A spin-6 Bose gas with collision energies 5, 0, 5, 2, 5, 2, 4: bounds for all particle numbers

N bosons of spin f = 6 share one spatial mode, so each has 13 states. With n_F the number of pairs of total spin F = 0, 2, 4, 6, 8, 10, 12,
H = 5 n₀ + 5 n₄ + 2 n₆ + 5 n₈ + 2 n₁₀ + 4 n₁₂.
Bound the ground-state energy E_N for every N, and the energy per pair e = lim 2E_N/N².

Bounds are rounded outwards (lower ones down, upper ones up), and the certificate's constant and x_F terms down. Pair fractions are rounded to sum to 1.

The energy per pair is linear in the fractions x_F of pairs with each F, and any condensate bounds it from above. In one Zeeman state the x_F are squared Clebsch–Gordan coefficients, and the energies are about 4 for |6⟩, 3.043 for |5⟩, 3.835 for |4⟩, 3.261 for |3⟩, 3.708 for |2⟩, 3.089 for |1⟩ and 3.364 for |0⟩. The lowest has x = (0, 0, 0, 0, 0, 11/23, 12/23). Among all superpositions of two Zeeman states, the following have the two lowest interior minima. The state √p |5⟩ + √(1 − p) |0⟩ has at most (70/23) p² + 3.3639 (1 − p)² + (1860/437) p(1 − p), which is at most 2.654 at p = 0.574. The state √p |4⟩ + √(1 − p) |−2⟩ has at most 3.8350 p² + 3.7083 (1 − p)² + 3.9058 p(1 − p), which is at most 2.862 at p = 0.483. Varying all 13 amplitudes gives e ≤ 2.576, with x ≈ (0.0769, 0, 0, 0.3746, 0, 0.3760, 0.1725).

For k = 1, …, 12, the rank-k multipole's square, N + 2 Σ R_k(F) n_F with the 6j symbol R_k(F) = 13{6 6 F; 6 6 k}, isn't negative. So G_k = Σ R_k(F) x_F ≥ −1/(N − 1), which tends to 0. Minimizing over the x_F under such conditions bounds e from below. Start from e ≥ 0 at x₂ = 1, and each time impose the violated one that gains most. Only the closest runners-up are named, and bounds come from the unrounded minima.
1. G₈ = (49742 x₀ − 23902 x₂ + 17461 x₄ − 16485 x₆ + 18657 x₈ + 6193 x₁₀ + 121 x₁₂)/49742 is −37/77 there. Imposing G₈ ≥ 0 gives e ≥ 1.588, at x₂ ≈ 0.206 and x₁₀ ≈ 0.794. In its place, G₁ (which was −0.93) would give 1.500, G₃ (which was −0.60) would give 1.135 and G₁₀ (which was −0.36) would give 0.933.
2. G₃ = (−308 x₀ − 184 x₂ + 19 x₄ + 140 x₆ + 58 x₈ − 132 x₁₀ + 121 x₁₂)/308 is −0.463 there. Imposing G₃ ≥ 0 gives e ≥ 2.500, at x₀ = 1/6, x₆ = 121/204 and x₁₀ = 49/204. In its place, G₁₀ (which was −0.067) would give 1.603 and G₂ (which was −0.12) would give 1.592.
3. G₁ = (−42 x₀ − 39 x₂ − 32 x₄ − 21 x₆ − 6 x₈ + 13 x₁₀ + 36 x₁₂)/42 is −7/18 there. Imposing G₁ ≥ 0 gives e ≥ 2.531, at x₆ ≈ 0.338, x₈ ≈ 0.142, x₁₀ ≈ 0.468 and x₁₂ ≈ 0.052. In its place, G₅ (which was −0.19) would give 2.507.
4. G₂ = (770 x₀ + 609 x₂ + 280 x₄ − 105 x₆ − 370 x₈ − 275 x₁₀ + 484 x₁₂)/770 is −0.249 there. Imposing G₂ ≥ 0 gives e ≥ 2.575, at x₀ ≈ 0.077, x₆ ≈ 0.375, x₁₀ ≈ 0.376 and x₁₂ ≈ 0.172. In its place, G₄ (which was −0.045) would give 2.575.
All 12 now hold. As Σ x_F = 1,
5 x₀ + 5 x₄ + 2 x₆ + 5 x₈ + 2 x₁₀ + 4 x₁₂ ≥ 2.5756 + 3.81 G₈ + 1.955 G₃ + 0.1949 G₁ + 0.7636 G₂ + 0.8371 x₄ + 1.0219 x₈,
so for every N, 2.5756 N(N − 1) − 6.7235 N ≤ 2E_N ≤ 2.576 N(N − 1). This certificate is rounded.

Before rounding, the two sides agree within 10⁻⁵, so no condensate beats the best one found by more than that, while the mean over all pair states is 303/91. Unrounded, the best condensate has, for k ≤ 8, G₁ ≈ 0, G₂ ≈ 0, G₃ ≈ 0, G₄ ≈ 0, G₅ ≈ 0, G₆ ≈ 0.37, G₇ ≈ 0, G₈ ≈ 0.

At finite N, the bounds on E_N are:
N | ≥ (same certificate) | ≥ (linear program at this N) | ≤ (diagonalization) | ≤ (condensate)
4 | 2.0 | 7.2 | 9.9 | 15.5
5 | 8.9 | 14.3 | 21.2 | 25.8
6 | 18.4 | 23.5 | 33.2 | 38.7
8 | 45.2 | 48.3 | 65.9 | 72.2
9 | 62.4 | 63.9 | 87.4 | 92.8